Bounds on BeH₄⁶⁺ (centred tetrahedron, R = 0.8 bohr) carried over from other molecules

Two electrons move in the continuum around fixed nuclei: H(1), H(2), H(3) and H(4) form a regular tetrahedron, at a distance R from Be at its centre, where R = 0.8. In atomic units Ĥ = h₁ + h₂ + 1/r₁₂, with h = −∇²/2 − 4/r_Be − 1/r_H(1) − 1/r_H(2) − 1/r_H(3) − 1/r_H(4). Energies omit the nuclear repulsion, 4·4/0.8 + 6·1/1.3064 ≈ 24.593. The point group is Td, with Be at (0, 0, 0) and H(1) at (0.46, 0.46, 0.46) and the others placed by symmetry. How well do certified results for other charges and sizes bound the energy E of its lowest singlet and triplet, with no new integral?

Bounds are rounded outwards (lower ones down, upper ones up), with L/κ and its weighted sum rounded down and the cost of missing charge up. Percentages come from the printed numbers.

Let another molecule have the certified lower bound L, and fit on some of these centres when enlarged κ times. Scaling gives κT − ΣZ/r + 1/r₁₂ ≥ L/κ with its charges Z, where T is the kinetic energy. Averaging over equivalent placings shares those charges out. From a library of solved molecules of comparable charge and size, a linear program picks some, with weights w that use no more repulsion than Ĥ has (Σw ≤ 1), and leave a share t = 1 − Σwκ ≥ 0 of T. If charges totalling z are missing once w is rounded down, they and tT are bounded like a hydrogenic atom, which costs z²/t for singlets and 5z²/(8t) for triplets. Then E is at least Σ wL/κ less that cost. Each row names a molecule, its charges and the centres that it is put on, and κ is the first two centres' distance here over that in the molecule (rounded up if irrational).

singlets of diatomics | L | κ | Z at Be | Z at H(1) | L/κ | w
Be₂⁶⁺ (4, 4) on Be, H(1) | −26.344 | 0.8/0.8 = 1 | 4 | 1 | −26.344 | 1
weighted sum |  | 1 | 4 | 1 | −26.3440 | 1

No charge is missing, so E ≥ −26.3440.

singlets of up to four centres | L | κ | Z at Be | Z at H(1) | L/κ | w
LiHe³⁺ (3, 2) on Be, H(1) | −10.109 | 0.8/1.5 = 8/15 | 3 | 0.5 | −18.955 | 0.118
BeLi⁵⁺ (4, 3) on Be, H(1) | −22.042 | 0.8/0.8 = 1 | 4 | 0.75 | −22.042 | 0.488
CB⁹⁺ (6, 5) on Be, H(1) | −51.191 | 0.8/0.6 = 4/3 | 6 | 1.25 | −38.394 | 0.281
He₄⁶⁺ (2, 2, 2, 2) on H(1), H(2), H(3), H(4) | −10.481 | 1.306395/2 ≈ 0.6532 | 0 | 2 | −16.046 | 0.111
weighted sum |  | 0.9981052 | 3.992 | 0.99825 | −25.5631 | 0.998

With z = 0.008 + 4·0.00175 and t = 0.0018948, E ≥ −25.5631 − 0.1188 = −25.6819.

singlets of up to five centres | L | κ | Z at Be | Z at H(1) | L/κ | w
HeH₄⁴⁺ (2, 1, 1, 1, 1) on Be, H(1), H(2), H(3), H(4) | −6.904 | 0.8/2 = 0.4 | 2 | 1 | −17.260 | 0.281
LiH₄⁵⁺ (3, 1, 1, 1, 1) on Be, H(1), H(2), H(3), H(4) | −15.189 | 0.8/1 = 0.8 | 3 | 1 | −18.987 | 0.718
weighted sum |  | 0.6868 | 2.716 | 0.999 | −18.4828 | 0.999

With z = 1.284 + 4·0.001 and t = 0.3132, E ≥ −18.4828 − 5.2968 = −23.7796. From above, the library's best singlet trial function for this shape, that of LiH₄⁵⁺ (3, 1, 1, 1, 1) on Be, H(1), H(2), H(3), H(4), with κ = 0.8, has T ≤ 7.754, 1/r₁₂ ≤ 1.641 and Σ1/r ≥ 5.535 at Be and 1.994 at H(1)/H(2)/H(3)/H(4), so E ≤ 7.754/0.8² + (1.641 − 4·5.535 − 4·1.994)/0.8 ≤ −23.478.

triplets of diatomics | L | κ | Z at Be | Z at H(1) | L/κ | w
Be₂⁶⁺ (4, 4) on Be, H(1) | −24.146 | 0.8/0.8 = 1 | 4 | 1 | −24.146 | 1
weighted sum |  | 1 | 4 | 1 | −24.1460 | 1

No charge is missing, so E ≥ −24.1460.

triplets of up to four centres | L | κ | Z at Be | Z at H(1) | L/κ | w
BH⁴⁺ (5, 1) on Be, H(1) | −17.442 | 0.8/0.8 = 1 | 5 | 0.25 | −17.442 | 0.055
BHe⁵⁺ (5, 2) on Be, H(1) | −20.888 | 0.8/0.8 = 1 | 5 | 0.5 | −20.888 | 0.245
NHe⁷⁺ (7, 2) on Be, H(1) | −37.318 | 0.8/0.6 = 4/3 | 7 | 0.5 | −27.989 | 0.356
He₄⁶⁺ (2, 2, 2, 2) on H(1), H(2), H(3), H(4) | −9.861 | 1.306395/2 ≈ 0.6532 | 0 | 2 | −15.097 | 0.342
weighted sum |  | 3742729/3750000 | 3.992 | 0.99825 | −21.2042 | 0.998

With z = 0.008 + 4·0.00175 and t = 7271/3750000, E ≥ −21.2042 − 0.0726 = −21.2768.

triplets of up to five centres | L | κ | Z at Be | Z at H(1) | L/κ | w
HeH₄⁴⁺ (2, 1, 1, 1, 1) on Be, H(1), H(2), H(3), H(4) | −5.887 | 0.8/2 = 0.4 | 2 | 1 | −14.718 | 0.082
LiH₄⁵⁺ (3, 1, 1, 1, 1) on Be, H(1), H(2), H(3), H(4) | −12.008 | 0.8/1 = 0.8 | 3 | 1 | −15.010 | 0.917
weighted sum |  | 0.7664 | 2.915 | 0.999 | −14.9711 | 0.999

With z = 1.085 + 4·0.001 and t = 0.2336, E ≥ −14.9711 − 3.1730 = −18.1441. From above, the library's best triplet trial function for this shape, that of LiH₄⁵⁺ (3, 1, 1, 1, 1) on Be, H(1), H(2), H(3), H(4), with κ = 0.8, has T ≤ 6.671, 1/r₁₂ ≤ 0.856 and Σ1/r ≥ 3.982 at Be and 1.896 at H(1)/H(2)/H(3)/H(4), so E ≤ 6.671/0.8² + (0.856 − 4·3.982 − 4·1.896)/0.8 ≤ −17.896.

Solving this system directly shows the losses. In brackets is each bound's distance from the direct upper bound, relative to the ionization energy (the ion's ground energy, from a separate trial function, less this level's upper bound: −12.980 + 23.575 = 10.595 for ¹A₁, −12.980 + 17.951 = 4.971 for ³T₂):

spin | direct enclosure | direct, without electron repulsion | carried lower bounds | carried upper bound
singlet | [−23.575879, −23.575829] | −25.962 (23%) | −26.3440 (26%), −25.6819 (20%), −23.7796 (1.9%) | −23.478 (0.92%)
triplet | [−17.951817, −17.951421] | −19.074 (23%) | −24.1460 (125%), −21.2768 (67%), −18.1441 (3.9%) | −17.896 (1.1%)

The carried bounds alone put the triplet at least 5.3339 above the singlet.